Exact dimer ground states of a spin-(1, 1, ½, ½) chain with two dimers per cell

Each cell n ∈ ℤ has spins aₙ, bₙ, cₙ and dₙ of lengths 1, 1, ½ and ½ (ħ = 1), in that order. With Tₙ = aₙ + bₙ and Uₙ = cₙ + dₙ,

H = D + λV, D = Σₙ [0.5 Tₙ² + Uₙ²], V = Σₙ [cₙ·Tₙ + aₙ₊₁·Uₙ + bₙ₊₁·Uₙ].

Singlets on these dimers have energy 0. Bracket the range −λ₋ ≤ λ ≤ λ₊ in which no state is lower.

Bounds are rounded outwards (lower ones down, upper ones up), but values after ≈ are rounded to the nearest. Percentages come from the printed bounds.

If C is a spin, or a sum of spins, outside a dimer of total spin T, and has length at most ℓ, then −r T²/2 ≤ C·T ≤ ℓ T²/2, with r = 1 for ℓ = ½ and ℓ + 1 otherwise, the triplet being the worst case. H ≥ 0 as long as each dimer's term in D pays for its terms in λV.

For λ > 0, the terms of V, grouped by dimer, obey cₙ·Tₙ ≥ −Tₙ²/2 and (aₙ₊₁ + bₙ₊₁)·Uₙ ≥ −3 Uₙ²/2, so λ₊ ≥ 2/3. H is also the sum of the translates of

(1/12) T₁² + (5/12) T₂² + U₁² + λ[0.5 c₁·T₁ + 0.5 c₂·T₂ + a₂·U₁ + b₂·U₁],

which on a₁…c₂ first turns negative at |λ| = 1.1657 for total spin ½, 1.1884 for 3/2, 1.2097 for 5/2 and 1.6228 for 7/2 (and no sooner for any other), so λ₊ ≥ 1.165.

Any state with ⟨λV⟩ < 0 wins once |λ| > ⟨D⟩/|⟨V⟩|. Trial states that gained little or nothing are left out. As a product state that repeats every cell, couple a₂ + b₂ (spin 2) with d₁ to total spin 3/2, pointing up, so that, for example, ⟨d₁·a₂⟩ = −3/4, ⟨aᶻ₂⟩ = 9/10 and ⟨dᶻ₁⟩ = −3/10; point c₁ down. Per cell this has ⟨D⟩ = 24/5 and ⟨V⟩ = −33/10, so λ₊ ≤ 16/11 ≈ 1.4545. The best state of a finite run, with singlets elsewhere, gives λ₊ ≤ 1.3264 on c₁…d₂ (total spin 1), 1.3233 on c₁…b₃ (1) and 1.2612 on c₁…d₃ (1). Matrix-product states of bond dimension χ give λ₊ ≤ 2.4185/2.0059 ≤ 1.2057 (χ = 8) and 2.3585/1.9586 ≤ 1.2042 (χ = 16). Sharing each term among its copies in a cluster, equally or optimally, gives these lower bounds on λ₊:

best cluster tried of each length | equal shares | optimized | short of 1.2042 by | time
c₁…c₂ | 0.9999 | 0.9999 | 17% | 0.02 s
a₁…b₂ | 1.128 | 1.137 | 5.6% | 0.03 s
a₁…c₂ | 0.933 | 1.165 | 3.3% | 0.06 s
c₁…b₃ | 0.9999 | 1.172 | 2.7% | 0.1 s
c₁…c₃ | 0.9999 | 1.190 | 1.2% | 0.5 s
c₁…d₃ | 1.022 | 1.190 | 1.2% | 3 s

So 1.19 ≤ λ₊ ≤ 1.2042. The lower bound comes from the row c₁…c₃, and the upper from the state with χ = 16, by separate certificates that are not printed.

For λ < 0, the terms of −V, grouped by dimer, obey −cₙ·Tₙ ≥ −(1/2) Tₙ²/2 and −(aₙ₊₁ + bₙ₊₁)·Uₙ ≥ −2 Uₙ²/2, so λ₋ ≥ 1. H is also the sum of the translates of

0.5 T₂² + U₁² + λ[c₂·T₂ + a₂·U₁ + b₂·U₁],

which on c₁…c₂ first turns negative at |λ| = 2.0000 for total spin 3/2, 2.0000 for 5/2 and 5/3 for 7/2 (and no sooner for any other), so λ₋ ≥ 5/3.

As a product state that repeats every cell, point a₁, b₁, c₁, d₁ up. Per cell this has ⟨D⟩ = 5 and ⟨V⟩ = 3, so λ₋ ≤ 5/3. So λ₋ = 5/3 exactly.